Ground-state bootstrap of a soft mode with two components

On the whole of ℝ², with ħ = 1, H = ½(p_x² + p_y²) + V and
  V = 3(x² + y²) + 0.1(x² + y²)² + (x + y) − 0.25x².
Bound the ground energy E₀ on both sides.

Bounds, including derived ones, are rounded outwards (lower ones down, upper ones up). Widths, growth factors and percentages come from the printed numbers, and keep two significant digits.

Expanded, V = 0.1x⁴ + 0.2x²y² + 0.1y⁴ + 2.75x² + 3y² + x + y. The partial derivatives of V are
  V_x = 0.4x³ + 0.4xy² + 5.5x + 1
  V_y = 0.4x²y + 0.4y³ + 6y + 1
Stationarity, ⟨[H, O]⟩ = 0, gives
  O = xp_x: ⟨p_x²⟩ = 0.4⟨x⁴⟩ + 0.4⟨x²y²⟩ + 5.5⟨x²⟩ + ⟨x⟩
  O = yp_y: ⟨p_y²⟩ = 0.4⟨x²y²⟩ + 0.4⟨y⁴⟩ + 6⟨y²⟩ + ⟨y⟩
  O = p_x: 0.4⟨x³⟩ + 0.4⟨xy²⟩ + 5.5⟨x⟩ + 1 = 0
  O = p_y: 0.4⟨x²y⟩ + 0.4⟨y³⟩ + 6⟨y⟩ + 1 = 0
So E₀ = ⟨ε⟩, with ε = 0.3x⁴ + 0.6x²y² + 0.3y⁴ + 5.5x² + 6y² + 1.5x + 1.5y.

Every state has ⟨O†O⟩ ≥ 0, and the ground state also has ⟨O†[H, O]⟩ ≥ 0, as O cannot lower its energy. For O = ∂_x + W, with a polynomial W, these are ⟨P⟩ ≥ 0 and ⟨N⟩ ≥ 0, where
  P = xV_x + W² − W_x, N = ½V_xx − 2WV_x + 0.5|∇W|², and likewise in the other variables.

From below:
  O = ∂_x + 0.4 + 2.4x: P₁ = 0.4x⁴ + 0.4x²y² + 11.26x² + 2.92x − 2.24
  O = ∂_y + 0.4 + 2.5y: P₂ = 0.4x²y² + 0.4y⁴ + 12.25y² + 3y − 2.34
  ε − 0.497P₁ − 0.497P₂ − 0.009V_x − 0.001V_y = 0.1012x⁴ + 0.2024x²y² + 0.1012y⁴ − 0.0036x³ − 0.0004x²y − 0.0036xy² − 0.0004y³ − 0.09622x² − 0.08825y² − 0.00074x + 0.003y + 2.26626
This equals 2.24 + vᵀGv, where the positive pivots of G's Gaussian elimination show that it is a sum of squares:
  v = (x² + y², y, x, 1), G = [0.1012, −0.0002, −0.0018, −0.05; −0.0002, 0.01175, 0, 0.0015; −0.0018, 0, 0.00378, −0.00037; −0.05, 0.0015, −0.00037, 0.02626], pivots ≈ 0.10, 0.012, 0.0037, 9.7×10⁻⁴
Hence E₀ ≥ 2.24.

From above:
  O = ∂_x + 2.4x: N₃ = −1.92x⁴ − 1.92x²y² − 25.8x² + 0.2y² − 4.8x + 5.63
  O = ∂_y + 2.5y: N₄ = −2x²y² − 2y⁴ + 0.2x² − 29.4y² − 5y + 6.125
  −ε − 0.212N₃ − 0.203N₄ + 0.086V_x + 0.079V_y = 0.10704x⁴ + 0.21304x²y² + 0.106y⁴ + 0.0344x³ + 0.0316x²y + 0.0344xy² + 0.0316y³ − 0.071x² − 0.0742y² − 0.0094x − 0.011y − 2.271935
This equals −2.289 + vᵀGv:
  v = (y², xy, x², y, x, 1), G = [0.106, 0, 0.094, 0.0158, 0.012, −0.04; 0, 0.02504, 0, 0.0052, 0.0034, −0.0012; 0.094, 0, 0.10704, 0.0124, 0.0172, −0.039; 0.0158, 0.0052, 0.0124, 0.0058, 0.0012, −0.0055; 0.012, 0.0034, 0.0172, 0.0012, 0.007, −0.0047; −0.04, −0.0012, −0.039, −0.0055, −0.0047, 0.017065], pivots ≈ 0.11, 0.025, 0.024, 0.0023, 0.0030, 8.6×10⁻⁴
Hence E₀ ≤ 2.289.

Give weight 1 to x and y and weight 2 to each momentum. Both conditions, for all O up to a total weight, and stationarity, for products of two such O, form a semidefinite program in the moments. Its least and greatest ⟨H⟩ bound E₀, and its duals are checked exactly. The width between the bounds is relative to the zero-point energy, E₀ − min V ≈ 2.44.

constraints | free moments | lower | upper | width | seconds
⟨V⟩ with position moments only | 14 | −0.1739 | none | — | 0.01
weight 2, without ⟨O†[H, O]⟩ ≥ 0 | 11 | 2.250 | none | — | 0.02
weight 2 (8 operators) | 15 | 2.250 | 2.284 | 0.014 | 0.03
weight 3 (16 operators) | 33 | 2.2664357 | 2.26658 | 5.9×10⁻⁵ | 0.1
weight 4 (30 operators) | 50 | 2.26643818 | 2.26643819 | 4.1×10⁻⁹ | 0.4

Trial states give E₀ ≤ 2.266486 (Hartree product) and E₀ ≤ 2.26643819 (44 oscillator states a variable). The bootstrap's upper bound passes the first at weight 4.

With constraints left out at weight 3, each bound's distance from the opposite end of the best interval, [2.26643818, 2.26643819], grows by the factor in brackets:

restriction | lower | upper
no O above weight 2 mixes variables | 2.26632 (×47) | 2.26677 (×2.3)
⟨O†O⟩ only without momenta | 1.30 (×3.9×10⁵) | 2.2689 (×17)
⟨O†[H, O]⟩ ≥ 0 only to weight 2, stationarity kept | 2.250 (×6600) | 2.284 (×120)
⟨O†O⟩ only to weight 2 | 2.2585 (×3200) | 2.279 (×89)
no O of weight 3 acts on y | 2.2585 (×3200) | 2.2749 (×60)

The same constraints bound other means. The further columns are uncertified.

mean of | certified at weight 3 | a loose optimum at weight 2, without ⟨O†[H, O]⟩ ≥ 0 | Hartree product state
x | [−0.17108, −0.17106] | −0.17 | −0.17
y | [−0.15776, −0.15774] | −0.16 | −0.16
x² | [0.23563, 0.23568] | 0.24 | 0.24
y² | [0.22313, 0.22318] | 0.23 | 0.22
xy | [0.02663, 0.02667] | 0.027 | 0.027
x⁴ | [0.16338, 0.16434] | 0.10 | 0.16
p_x² | [1.21136, 1.21153] | 1.19 | 1.21

The covariance of x and y is in [−0.000360, −0.000313], so they are anticorrelated. A Gaussian with variances 0.21 and 0.2, centred at (−0.17, −0.16), gives E₀ ≤ 2.266885, above the best upper bound by 0.018% of the zero-point energy. The harmonic approximation min V + ½Σω, with min V ≈ −0.1739 and ω ≈ 2.356, 2.459, gives 2.2336, which is provably too low.